Proving the ground-state spin of a ligand-bridged chain of ions of spin 1, 1/2 and 1 as the crystal field varies

The cluster has seven orbitals and nine electrons, with model parameters in eV:
- ions A and C: orbitals d₁ and d₂ at ε = −5.4; U = 5, J = 0.8
- ligands L and M: orbital p at ε = 0; no interaction
- ion B: orbital d₁ at ε = −2; U = 5
Each atom has Σ εᵢnᵢ + U Σ nᵢ↑nᵢ↓, plus Kanamori's (U − 5J/2)nᵢnⱼ − 2J Sᵢ·Sⱼ + J(c†ᵢ↑c†ᵢ↓cⱼ↓cⱼ↑ + h.c.) for each pair of its orbitals. The hopping −t Σσ (c†ᵢσ cⱼσ + h.c.) has t = 1 for A(d₁)–L(p), B(d₁)–L(p), B(d₁)–M(p) and C(d₁)–M(p).

Let H(λ) be this Hamiltonian with λ eV added to the levels of A(d₁), B(d₁) and C(d₁). E(S) is the finite model's lowest energy with nine electrons and total spin S. Which spin is lowest at each point of 1 ≤ λ ≤ 3?

Lower bounds are rounded down, intervals where the spin is proved are rounded inwards, and those that contain a crossing outwards. Percentages come from the printed intervals.

Values on a grid prove nothing in between, but each E is a minimum of functions linear in λ, and so is concave. It therefore lies above the chord through any two lower bounds, between their points, and below the straight line ⟨H(λ)⟩ of any one trial state, whose slope is that state's occupation of the raised orbitals. The lower bounds below come from verified Cholesky factorizations (the numbers of multiplets are 490 for S = 1/2 and 224 for S = 3/2; 0.7 s in all), and the lines from the lowest state at each point, rounded upwards.

λ | E(1/2) ≥ | line above E(1/2) | E(3/2) ≥ | line above E(3/2) | other spins ≥
1 | −16.3651 | −19.5829 + 3.218λ | −16.3854 | −19.6133 + 3.2281λ | −16.2819
1.5 | −14.7667 | −19.5331 + 3.1777λ | −14.7827 | −19.5601 + 3.185λ | −14.7017
1.7 | −14.1325 | −19.5121 + 3.1645λ | −14.1471 | −19.5377 + 3.1711λ | −14.0733
1.76 | −13.9428 | −19.5057 + 3.1609λ | −13.9570 | −19.531 + 3.1672λ | −13.8851
1.8 | −13.8459 | −18.1046 + 2.366λ | −13.8303 | −19.5265 + 3.1646λ | −13.7598
3 | −12.1250 | −16.1107 + 1.3287λ | −11.0767 | −17.7113 + 2.2116λ | −10.0264

The lines above E(1/2) from λ = 1.8 and 3 meet at λ ≈ 1.9222, at a height of −13.5567. The nearest rival chord, under E(3/2), is at −13.5499 there and clears both ends too, so S = 1/2 on that whole interval. Between λ = 1.76 and 1.8, the chord under E(1/2) minus the line −19.531 + 3.1672λ above E(3/2) goes from 0.013928 to −0.01586, which gives S = 3/2 from 1.76 up to 1.778. Between λ = 1.8 and 1.76, the chord under E(3/2) minus the line −18.1046 + 2.366λ above E(1/2) goes from 0.0155 to −0.01656, which gives S = 1/2 from 1.8 down to 1.7807. The points were chosen one at a time, each near the middle of a long stretch that was still open. Using every interval's chords and the lines from its two ends, they decide this much:

point added | proved | share of the range left open
1 and 3 | S = 3/2 on (1, 1.01); S = 1/2 on (2.21, 3) | 60%
1.5 | S = 3/2 on (1, 1.51); S = 1/2 on (2.09, 3) | 29%
1.8 | S = 3/2 on (1, 1.63); S = 1/2 on (1.79, 3) | 8.0%
1.7 | S = 3/2 on (1, 1.747); S = 1/2 on (1.781, 3) | 1.7%
1.76 | S = 3/2 on (1, 1.7788); S = 1/2 on (1.7807, 3) | 0.095%

The quartet and the doublet cross somewhere in 1.7788 ≤ λ ≤ 1.7807. At λ = 1.76 their lines' slopes are 3.1672 and 3.1609, so raising λ favours the doublet.